BN¹¹⁺ at a bond length of 0.3: a lower bound from the local energy, built term by term

An electron moves around two fixed nuclei on the z axis: A, of charge 7, at z = −0.15, and B, of charge 5, at z = 0.15. Its distances are a from A and b from B. E is the ground-state energy. In atomic units, without the constant Coulomb energy between A and B,
  H = −∇²/2 + V, with V = −7/a − 5/b.
A large variational calculation gives E ≈ −42.7664 (computed), and the continuum starts at 0. The task is to prove a lower bound without a basis set.

Use the prolate spheroidal coordinates λ = 10(a + b)/3 and μ = 10(a − b)/3, and let p = λ² − μ², so that λ ≥ 1, −1 ≤ μ ≤ 1 and V = 40μ/(3p) − 80λ/p. The lowest state is unique and has no nodes, so it is a function of λ and μ. With Δ = ∇²,
  |∇λ|² = 400(λ² − 1)/(9p), |∇μ|² = 400(1 − μ²)/(9p), ∇λ·∇μ = 0, Δλ = 800λ/(9p), Δμ = −800μ/(9p).

The local energy of φ = exp(−S) is
  W = Hφ/φ = V + ΔS/2 − |∇S|²/2.
For any state ψ of this form, integration by parts gives ⟨ψ|H − W|ψ⟩ = ∫|∇ψ − ψ∇φ/φ|²/2 ≥ 0, so E ≥ inf W (Barta's inequality). Here S must be finite inside the region. It may have cusps, but no kink across a surface, which would add a delta function to W. W is concave in the coefficients of S, so optimizing them is a convex problem with one constraint for each configuration, and only a few constraints are active. Adding a multiple of f to S changes W at the rate Δf/2 − ∇S·∇f. It can raise the best bound by at most its coefficient times the sum of these rates, weighted by the active constraints' Lagrange multipliers. Limits are for ε → 0⁺. Where W diverges, the constraint is that its leading coefficient is not negative, and the rates are those of that coefficient. The rates use the printed coefficients. Multipliers and optimized values are only computed. The multipliers add up to 1, apart from those where W diverges, and negligible ones are left out. “Proved” means that W ≥ the bound, with its denominators cleared, was verified rigorously for all configurations by Bernstein subdivision. Proved bounds are rounded down, and the gaps and their percentages come from the bounds and E as printed.

Start with S = αλ + βμ, for which
  W = −200α²(λ² − 1)/(9p) − 200β²(1 − μ²)/(9p) + 80(5α − 9)λ/(9p) + 40(3 − 10β)μ/(9p).
With β = 0.3 and α = 1.8, E ≥ −72 is proved, which leaves a gap of 29 to the computed E.
At the optimum, the active constraints are:
  (1) λ = 3, μ = 1 (on the axis, 0.30 from B): W = −200α²/9 + 50α/3 − 50β/9 − 85/3, multiplier 1
  (2) λ = 1, μ = ε − 1 (at A): εW → 200α/9 + 200β/9 − 140/3, multiplier 1.5
  (3) λ = 1 + ε, μ = 1 (at B): εW → 200α/9 − 200β/9 − 100/3, multiplier 1.3
Constraint (1) lies on μ = 1, where
  W = −200α²/9 + 40(3 − 10β)/(9(λ² − 1)) + 80(5α − 9)λ/(9(λ² − 1)).

Each new term comes from a scan of simple ones, with constants sized from the variational wave function. Every candidate in turn is added, with all the coefficients roughly optimized, and one is picked by how much of the gap it closes, with a penalty for a long Δf. The other candidates shown are sampled afterwards, favouring those that gain, but leaving out any that beat it or nearly tie. Pairs of the candidates shown are tried too, though some may be skipped. A pair is kept only if it looks clearly better than those tried that include the term picked and have no tiny coefficient. The search also tries dropping a term that it added earlier, or changing any constant in it. These tries are reported only when they are adopted.

Round 1. About 16 candidates are tried for a term γf, including these:
  f = ln(5 + λ), Δf = (800λ/(5 + λ) − 400(λ² − 1)/(5 + λ)²)/(9p).
  f = μ², Δf = 800(1 − 3μ²)/(9p).
  f = μ²/(5 + λ), Δf = (800(1 − 3μ²)/(5 + λ) − 800λμ²/(5 + λ)² + 800μ²(λ² − 1)/(5 + λ)³)/(9p).
  f = λ², Δf = 800(3λ² − 1)/(9p). It makes ε²W → −800γ²/9 at λ = 1/ε + 1, μ = 0, so γ = 0.
  f = μ⁶, Δf = 800(5μ⁴ − 7μ⁶)/(3p).
  f = μ⁵, Δf = 4000(2μ³ − 3μ⁵)/(9p).
  f = ln(3 + μ), Δf = (400(μ² − 1)/(3 + μ)² − 800μ/(3 + μ))/(9p).
With all the coefficients optimized again:
  f | rates at (1), (2), (3) | weighted sum | best γ | bound
  ln(5 + λ) | −8.3, 3.7, 3.7 | 2.1 | no gain (meaning under about 1% of what is left to gain)
  μ² | −11, −44, −44 | −130 | −0.30 | −45.0
  μ²/(5 + λ) | −0.31, −8.0, −8.0 | −23 | −1.9 | −45.3
  μ⁶ | −33, −130, −130 | −400 | −0.10 | −54.4
  μ⁵ | −28, 110, −110 | −6 | no gain
  ln(3 + μ) | −1.4, 11, −5.6 | 7.8 | 5.0 | −47.6
Keep μ², so that S = αλ + βμ + γμ².
With γ = −0.3, β = 0.36 and α = 1.3, E ≥ −45.1 is proved, which leaves a gap of 2.3.
At the optimum, the active constraints are:
  (1) λ = 1.46, μ = −0.63 (0.12 from A): multiplier 0.89
  (2) λ = 1.46, μ = 1 (on the axis, 0.069 from B): multiplier 0.11

Round 2. About 14 candidates are tried for a term δf, including these:
  f = ln(2 + μ), Δf = (400(μ² − 1)/(2 + μ)² − 800μ/(2 + μ))/(9p).
  f = μ⁶.
  f = λ². It makes ε²W → −800δ²/9 at λ = 1/ε + 1, μ = 0, so δ = 0.
  f = μ⁵.
  f = μ/λ, Δf = −800(μ/λ³ + μ/λ)/(9p).
  f = ln(0.5 + λ), Δf = (800λ/(0.5 + λ) − 400(λ² − 1)/(0.5 + λ)²)/(9p).
  f = λμ, Δf = 0.
With all the coefficients optimized again:
  f | rates at (1), (2) | weighted sum | best δ | bound
  ln(2 + μ) | −0.66, −13 | −2.0 | −0.66 | −43.89
  μ⁶ | 34, −240 | 3.9 | 0.014 | −44.93
  μ⁵ | −35, −200 | −53 | −0.022 | −44.20
  μ/λ | −2.7, −12 | −3.7 | −0.046 | −44.89
  ln(0.5 + λ) | −3.9, −6.0 | −4.1 | −0.18 | −44.28
  λμ | 7.10, −57.8 | −0.039 | no gain
Keep ln(2 + μ), so that S = αλ + βμ + γμ² + δ ln(2 + μ).
With δ = −0.7, γ = −0.403, β = 0.763 and α = 1.27, E ≥ −43.93 is proved, which leaves a gap of 1.2.
At the optimum, the active constraints are:
  (1) λ = 1.47, μ = −0.43 (0.16 from A): multiplier 0.75
  (2) λ = 1.47, μ = −1 (on the axis, 0.071 from A): multiplier 0.13
  (3) λ = 1.47, μ = 0.88 (0.089 from B): multiplier 0.12
Constraint (2) lies on μ = −1, where
  W = −200α²/9 + 40(10β − 20γ + 10δ − 3)/(9(λ² − 1)) + 80(5α − 9)λ/(9(λ² − 1)).

Round 3. About 13 candidates are tried for a term ηf, including these:
  f = μ⁶.
  f = μ/λ.
  f = ln(0.5 + λ).
  f = λμ.
With all the coefficients optimized again:
  f | rates at (1), (2), (3) | weighted sum | best η | bound
  μ⁶ | 9.6, −230, −20 | −25 | −0.013 | −43.71
  μ/λ | −5.3, 12, −7.9 | −3.4 | −0.029 | −43.84
  ln(0.5 + λ) | −3.4, −5.8, −4.9 | −3.9 | −0.19 | −43.17
  λμ | −3.63, 56.4, −39.6 | −0.14 | no gain
Keep ln(0.5 + λ), so that S = αλ + βμ + γμ² + δ ln(2 + μ) + η ln(0.5 + λ).
With η = −0.19, δ = −0.63, γ = −0.386, β = 0.7177 and α = 1.367, E ≥ −43.18 is proved, which leaves a gap of 0.41.
At the optimum, the active constraints are:
  (1) λ = 1.76, μ = −0.43 (0.20 from A): multiplier 0.92
  (2) λ = 1, μ = −0.4 (between A and B, 0.090 from A): multiplier 0.06
  (3) λ = 1, μ = 0.88 (between A and B, 0.018 from B): multiplier 0.02
  (4) λ = 1, μ = ε − 1 (at A): εW → 200α/9 + 200β/9 − 400γ/9 + 200δ/9 + 400η/27 − 140/3, multiplier 0.24
Constraint (2) lies on λ = 1, where
  W = 400γ/9 + 80(15α + 10η − 27)/(27(1 − μ²)) + 40(3 − 10β)μ/(9(1 − μ²)) − 800γμ²/(9(1 − μ²)) − 400δμ/(9(1 − μ²)(2 + μ)) − 200δ/(9(2 + μ)²) − 200(β + 2γμ + δ/(2 + μ))²/9.

Round 4. About 10 candidates are tried for a term ζf, including these:
  f = μ⁶.
  f = μ/λ.
  f = λμ.
  f = 1/λ², Δf = 800(1/λ² − 3/λ⁴)/(9p).
  f = μ⁵.
  f = ln(1.3 + μ), Δf = (400(μ² − 1)/(1.3 + μ)² − 800μ/(1.3 + μ))/(9p).
With all the coefficients optimized again:
  f | rates at (1), (2), (3), (4) | weighted sum | best ζ | bound
  μ⁶ | 6.5, 17, −120, −130 | −27 | −0.013 | −42.99
  μ/λ | −5.35, 14.2, −339, 44.4 | −0.19 | no gain
  λμ | 3.5, −28, 8.0, 0 | 1.7 | no gain
  1/λ² | 15, −110, −390, −44 | −11 | −0.0040 | −43.14
  μ⁵ | −10, −29, −190, 110 | 12 | 0.027 | −43.09
  ln(1.3 + μ) | −9.9, −35, −81, 74 | 4.9 | 0.083 | −42.94
Some of their pairs, including the one that looked best, as ζf + κg:
  f | g | best ζ, κ | bound
  1/λ² | ln(1.3 + μ) | −0.0041, 0.084 | −42.91
  μ⁵ | ln(1.3 + μ) | 0.0067, 0.078 | −42.89
  1/λ² | μ⁵ | −0.0041, 0.027 | −43.06
  μ⁶ | μ⁵ | −0.0068, 0.015 | −42.84
Keep μ⁶ and μ⁵, so that S = αλ + βμ + γμ² + δ ln(2 + μ) + η ln(0.5 + λ) + ζμ⁶ + κμ⁵.
With κ = 0.015, ζ = −0.007, η = −0.196, δ = −1.13, γ = −0.4531, β = 0.9747 and α = 1.3628, E ≥ −42.839 is proved, which leaves a gap of 0.073.

In all, S = 1.3628λ + 0.9747μ − 0.4531μ² − 1.13 ln(2 + μ) − 0.196 ln(0.5 + λ) − 0.007μ⁶ + 0.015μ⁵
gives E ≥ −42.839. The gap is 0.25% of the first one, and 0.17% of the binding energy. Optimized, all the terms give −42.836, and leaving out one that was added earlier would give:
  without μ²: −44.69
  without ln(2 + μ): −43.49
  without ln(0.5 + λ): −43.56
  without μ⁶: −43.09